Order of two Bloch levels at k = (1, 0, 0) in a base-centred orthorhombic lattice with space group Cccm

A particle in the infinite continuum has H = −∇² + V, with

V = −1.5 C₁ − 2.5 C₂
C₁ = cos x cos y
C₂ = sin x sin y cos z

The coordinates are the phases bᵢ·r of the conventional cell's reciprocal basis, so ∇² = ∂x² + 1.5∂y² + 2∂z², with energies in units of ħ²b₁²/2m. Reciprocal vectors G = (h, j, l) have integer entries with h + j even, and |G|² = h² + 1.5j² + 2l².

At Bloch vector k = (1, 0, 0), sector A is even under (x, y, z) → (−x, −y, −z), (−x, y, z + π) and (x, −y, z + π). Sector B is even under (x, −y, −z + π) and (x, y, −z), and odd under (−x, y, z + π). Bound their lowest levels, E_A and E_B, and Δ = E_B − E_A.

Bounds are rounded outwards (lower ones down, upper ones up). Percentages, and bounds on Δ for this V, come from the printed numbers.

Term by term V ≥ −(1.5×1 + 2.5×1) = −4, and subdividing the cell proves V ≥ v = −2.51.

Sector A has symmetrized waves of kinetic energy 1, 1.5, 5.5, …, of which six are needed.

function | kinetic energy t | mean square
f₁ = cos x | 1 | 1/2
f₂ = cos y | 1.5 | 1/2
f₃ = cos 2x cos y | 5.5 | 1/4
f₄ = cos x cos 2y | 7 | 1/4
f₅ = sin 2x sin y cos z | 7.5 | 1/8
f₆ = sin x sin 2y cos z | 9 | 1/8

C₁f₁ = (1/2) f₂ + (1/2) f₃
C₂f₁ = (1/2) f₅
Vf₁ = −0.75 f₂ − 0.75 f₃ − 1.25 f₅
C₁f₂ = (1/2) f₁ + (1/2) f₄
C₂f₂ = (1/2) f₆
Vf₂ = −0.75 f₁ − 0.75 f₄ − 1.25 f₆

So f₁ has energy θ = 1, and squared couplings (after normalization) w₂ = 0.75² = 0.5625, w₃ = 0.75²/2 = 0.28125 and w₅ = 1.25²/4 = 0.390625. Orthogonal to f₁ and f₂, H ≥ t + v ≥ 5.5 − 2.51 = 2.99. So E = 0.29 is a lower bound if the Schur complement of H − E on f₁ and f₂ is nonnegative. Each other function lowers that by at most the product of its couplings over t + v − E, which leaves 1/2 × [[a, b], [b, c]], with
a = 0.71 − 0.28125/2.7 − 0.390625/4.7 ≥ 0.522
c = 1.21 − 0.28125/4.2 − 0.390625/6.2 ≥ 1.08
b = −0.75
As a > 0 and ac ≥ b², E_A ≥ 0.29. From above, f₁ + u f₂ has energy (1 − 1.5 u + 1.5 u²)/(1 + u²), and u = 0.72 gives E_A ≤ 0.46.

Sector B starts at t = 1, 3.5, 5.5, …, of which eight are needed.

function | t | mean square
g₁ = sin x | 1 | 1/2
g₂ = sin y cos z | 3.5 | 1/4
g₃ = sin 2x cos y | 5.5 | 1/4
g₄ = sin x cos 2y | 7 | 1/4
g₅ = cos 2x sin y cos z | 7.5 | 1/8
g₆ = cos x sin 2y cos z | 9 | 1/8
g₇ = sin x cos 2z | 9 | 1/4
g₈ = sin x cos 2y cos 2z | 15 | 1/8

C₁g₁ = (1/2) g₃
C₂g₁ = (1/2) g₂ − (1/2) g₅
Vg₁ = −1.25 g₂ − 0.75 g₃ + 1.25 g₅
C₁g₂ = (1/2) g₆
C₂g₂ = (1/4) g₁ − (1/4) g₄ + (1/4) g₇ − (1/4) g₈
Vg₂ = −0.625 g₁ + 0.625 g₄ − 0.75 g₆ − 0.625 g₇ + 0.625 g₈

Here θ = 1, and w₂ = 1.25²/2 = 0.78125, w₃ = 0.75²/2 = 0.28125 and w₅ = 1.25²/4 = 0.390625. Keeping g₁ and g₂, with E = 0.515 below 5.5 − 2.51:
a = 0.485 − 0.28125/2.475 − 0.390625/4.475 ≥ 0.284
c = 1.4925 − 0.1953125/3.975 − 0.3359375/5.975 − (25/256)/11.975 ≥ 1.3789
b = −0.625
As a > 0 and ac ≥ b², E_B ≥ 0.515. From above, g₁ + u g₂ has energy (1 − 1.25 u + 1.75 u²)/(1 + 0.5 u²), and u = 0.45 gives E_B ≤ 0.720.

So far 0.055 ≤ Δ ≤ 0.43, which already puts A lower. Now let P project on a sector's n functions of least kinetic energy, listed above or not. Ritz's upper bound ignores the rest. Schur's lower bound keeps the couplings to them, but lowers V to −2.51 among them. Aronszajn's lowers W = V + 2.51 ≥ 0 to WP(PWP)⁻¹PW, and also bounds the second level, which Temple's inequality needs.

sector | n | Ritz (upper) | Schur | Aronszajn | Temple | (upper − best lower)/splitting | time
A | 1 | 1.00 | −1.28 | −1.06 | −36.11 | 859% | 4 ms
A | 3 | 0.423 | 0.322 | 0.328 | 0.088 | 40% | 4 ms
A | 8 | 0.35819 | 0.35717 | 0.35721 | 0.34963 | 0.41% | 4 ms
A | 19 | 0.357393 | 0.357344 | 0.357344 | 0.356769 | 0.020% | 5 ms
A | 45 | 0.35734901 | 0.35734898 | 0.35734898 | 0.35734840 | 1.3×10⁻⁵% | 8 ms
B | 1 | 1.00 | 0.02 | 0.20 | −0.82 | 334% | 4 ms
B | 3 | 0.667 | 0.565 | 0.572 | 0.487 | 40% | 4 ms
B | 8 | 0.6002 | 0.5966 | 0.5967 | 0.5856 | 1.5% | 4 ms
B | 19 | 0.597286 | 0.597220 | 0.597221 | 0.596825 | 0.027% | 5 ms
B | 43 | 0.59722725 | 0.59722720 | 0.59722720 | 0.59722666 | 2.1×10⁻⁵% | 8 ms

Hence 0.23987819 ≤ Δ ≤ 0.23987827, and A is lower. Among all the levels at this k (uncertified), E_A is band 1 and E_B is band 2.

First-order perturbation theory gives Δ = 0, missing the splitting. Second order gives 1 − 0.5625/0.5 − 0.28125/4.5 − 0.390625/6.5 ≈ −0.248 for A, which is provably too low, by about 252% of |Δ|. For B it gives 1 − 0.78125/2.5 − 0.28125/4.5 − 0.390625/6.5 ≈ 0.565, which is provably too low, by about 13% of |Δ|.

By Hellmann–Feynman, ⟨C⟩ is a level's slope in that term's amplitude. Every term has mean 0 in f₁ and g₁. The means in the converged states are uncertified, and the last column is proved.

term | mean in state A | in state B | Δ without the term
C₁ | 0.54 | 0.07 | [−0.290, −0.289]
C₂ | 0.04 | 0.26 | [0.532, 0.533]

Removing C₁ reverses the order.